Anticommutation bounds for the Kitaev–Heisenberg model on a 12-site fragment of the honeycomb lattice

With Pauli matrices X, Y, Z on 12 sites, H is the sum of
2XᵢXⱼ + YᵢYⱼ + ZᵢZⱼ on i–j = 3–5, 4–7, 8–11, 9–12
XᵢXⱼ + 2YᵢYⱼ + ZᵢZⱼ on i–j = 1–3, 2–4, 5–6, 7–8
XᵢXⱼ + YᵢYⱼ + 2ZᵢZⱼ on i–j = 2–3, 5–8, 6–9, 7–10, 11–12
Bound its lowest eigenvalue E₀.

Bounds, including those on the stars' eigenvalues, are rounded outwards (lower ones down, upper ones up). Percentages come from the printed bounds.

The 39 terms alone give E₀ ≥ −13×2 − 26×1 = −52. If strings P anticommute in pairs, (Σ cP)² = Σ c². Split H into such groups, and add up their minima:
  2X₃X₅ + 2Y₁Y₃ + 2Z₂Z₃ ≥ −√12
  Y₃Y₅ + Z₁Z₃ + X₂X₃ ≥ −√3
  Z₃Z₅ + X₅X₆ + Y₅Y₈ ≥ −√3
  2X₄X₇ + 2Y₂Y₄ ≥ −√8
  Y₄Y₇ + X₇X₈ + 2Z₇Z₁₀ ≥ −√6
  Z₄Z₇ + X₇X₁₀ ≥ −√2
  2X₈X₁₁ + 2Y₇Y₈ + 2Z₅Z₈ ≥ −√12
  Y₈Y₁₁ + Z₇Z₈ + X₅X₈ ≥ −√3
  Z₈Z₁₁ + Y₁₁Y₁₂ ≥ −√2
  2X₉X₁₂ + 2Z₁₁Z₁₂ ≥ −√8
  Y₉Y₁₂ + X₆X₉ ≥ −√2
  Z₉Z₁₂ + X₁₁X₁₂ ≥ −√2
  X₁X₃ ≥ −1
  X₂X₄ ≥ −1
  Z₂Z₄ + Y₂Y₃ ≥ −√2
  2Y₅Y₆ + 2Z₆Z₉ ≥ −√8
  Z₅Z₆ + Y₆Y₉ ≥ −√2
  Y₇Y₁₀ ≥ −1
So E₀ ≥ −2×√12 − 3×√3 − 3×√8 − √6 − 6×√2 − 3×1 ≥ −34.545.

Halving some terms between two groups does better:
  X₃X₅ + 2Y₁Y₃ + Z₂Z₃ ≥ −√6
  X₃X₅ + 2Y₅Y₆ + 2Z₅Z₈ ≥ −3
  Y₃Y₅ + Z₁Z₃ + X₂X₃ ≥ −√3
  Z₃Z₅ + X₁X₃ + Y₂Y₃ ≥ −√3
  2X₄X₇ + 2Y₇Y₈ + 2Z₇Z₁₀ ≥ −√12
  0.5Y₄Y₇ + Z₂Z₄ ≥ −√1.25
  0.5Y₄Y₇ + 0.5Z₇Z₈ + X₇X₁₀ ≥ −√1.5
  0.5Z₄Z₇ + X₂X₄ ≥ −√1.25
  0.5Z₄Z₇ + 0.5X₇X₈ + Y₇Y₁₀ ≥ −√1.5
  2X₈X₁₁ + 2Z₁₁Z₁₂ ≥ −√8
  Y₈Y₁₁ + 0.5Z₇Z₈ + X₅X₈ ≥ −1.5
  Z₈Z₁₁ + 0.5X₇X₈ + Y₅Y₈ ≥ −1.5
  2X₉X₁₂ + 2Z₆Z₉ ≥ −√8
  Y₉Y₁₂ + X₁₁X₁₂ ≥ −√2
  Z₉Z₁₂ + Y₁₁Y₁₂ ≥ −√2
  2Y₂Y₄ + Z₂Z₃ ≥ −√5
  X₅X₆ + Y₆Y₉ ≥ −√2
  Z₅Z₆ + X₆X₉ ≥ −√2
So E₀ ≥ −√6 − 3 − 2×√3 − √12 − 2×√1.25 − 2×√1.5 − 2×√8 − 2×1.5 − 4×√2 − √5 ≥ −33.614.

Or split H into stars, each with half of each of one site's bonds. Their lowest eigenvalues are at least −2 for {1,10}, −2.68 for {2,4,6,9,11,12} and −3.346 for {3,5,7,8}, so E₀ ≥ −33.464.

From above, take a stabilizer state with X₈X₁₁ = Y₈Y₁₁ = X₉X₁₂ = Y₉Y₁₂ = X₁X₃ = Y₁Y₃ = X₂X₄ = Y₂Y₄ = X₅X₆ = Y₅Y₆ = X₇X₁₀ = Y₇Y₁₀ = −1. Then Z₈Z₁₁ = −X₈X₁₁·Y₈Y₁₁ = −1, Z₉Z₁₂ = −X₉X₁₂·Y₉Y₁₂ = −1, Z₁Z₃ = −X₁X₃·Y₁Y₃ = −1, Z₂Z₄ = −X₂X₄·Y₂Y₄ = −1, Z₅Z₆ = −X₅X₆·Y₅Y₆ = −1 and Z₇Z₁₀ = −X₇X₁₀·Y₇Y₁₀ = −1. The other 21 terms average 0, as each anticommutes with one of these (X₃X₅ with Y₁Y₃, Y₃Y₅ with X₁X₃, Z₃Z₅ with X₁X₃, X₄X₇ with Y₂Y₄, Y₄Y₇ with X₂X₄, Z₄Z₇ with X₂X₄, X₇X₈ with Y₈Y₁₁, Y₇Y₈ with X₈X₁₁, …). So E₀ ≤ −6×2 − 12×1 = −24.

A Lanczos vector on 4096 states certifies E₀ ≤ −29.58080. Relative to that upper bound, the groups are 14% off, the stars 13% and the stabilizer state 19%. A moment bound minimizes ⟨H⟩ requiring only ⟨O†O⟩ ≥ 0, for O in the span of 1 and:
  the 36 single Paulis (198 moments after symmetry): no gain over −52
  the 39 terms, knowing only which anticommute (Lovász): E₀ ≥ −33.327, 13% off
  the terms, with their true products (633 moments, 0.1 s): E₀ ≥ −32.465, 9.8% off
  + all strings on a site or bond (1458 moments, 0.9 s): E₀ ≥ −30.312, 2.5% off

Uncertified means of each type of term:
term | Lovász | last relaxation | a ground state
XX on 3–5, 4–7, 8–11, … | −0.579 | −0.523 | −0.483
YY on 3–5, 4–7, 8–11, … | −0.579 | −0.489 | −0.442
ZZ on 3–5, 4–7, 8–11, … | −0.579 | −0.513 | −0.469
XX on 1–3, 2–4, 5–6, … | −0.679 | −0.615 | −0.616
YY on 1–3, 2–4, 5–6, … | −0.679 | −0.637 | −0.635
ZZ on 1–3, 2–4, 5–6, … | −0.679 | −0.632 | −0.635
XX on 2–3, 5–8, 6–9, … | −0.660 | −0.586 | −0.586
YY on 2–3, 5–8, 6–9, … | −0.660 | −0.584 | −0.582
ZZ on 2–3, 5–8, 6–9, … | −0.660 | −0.618 | −0.616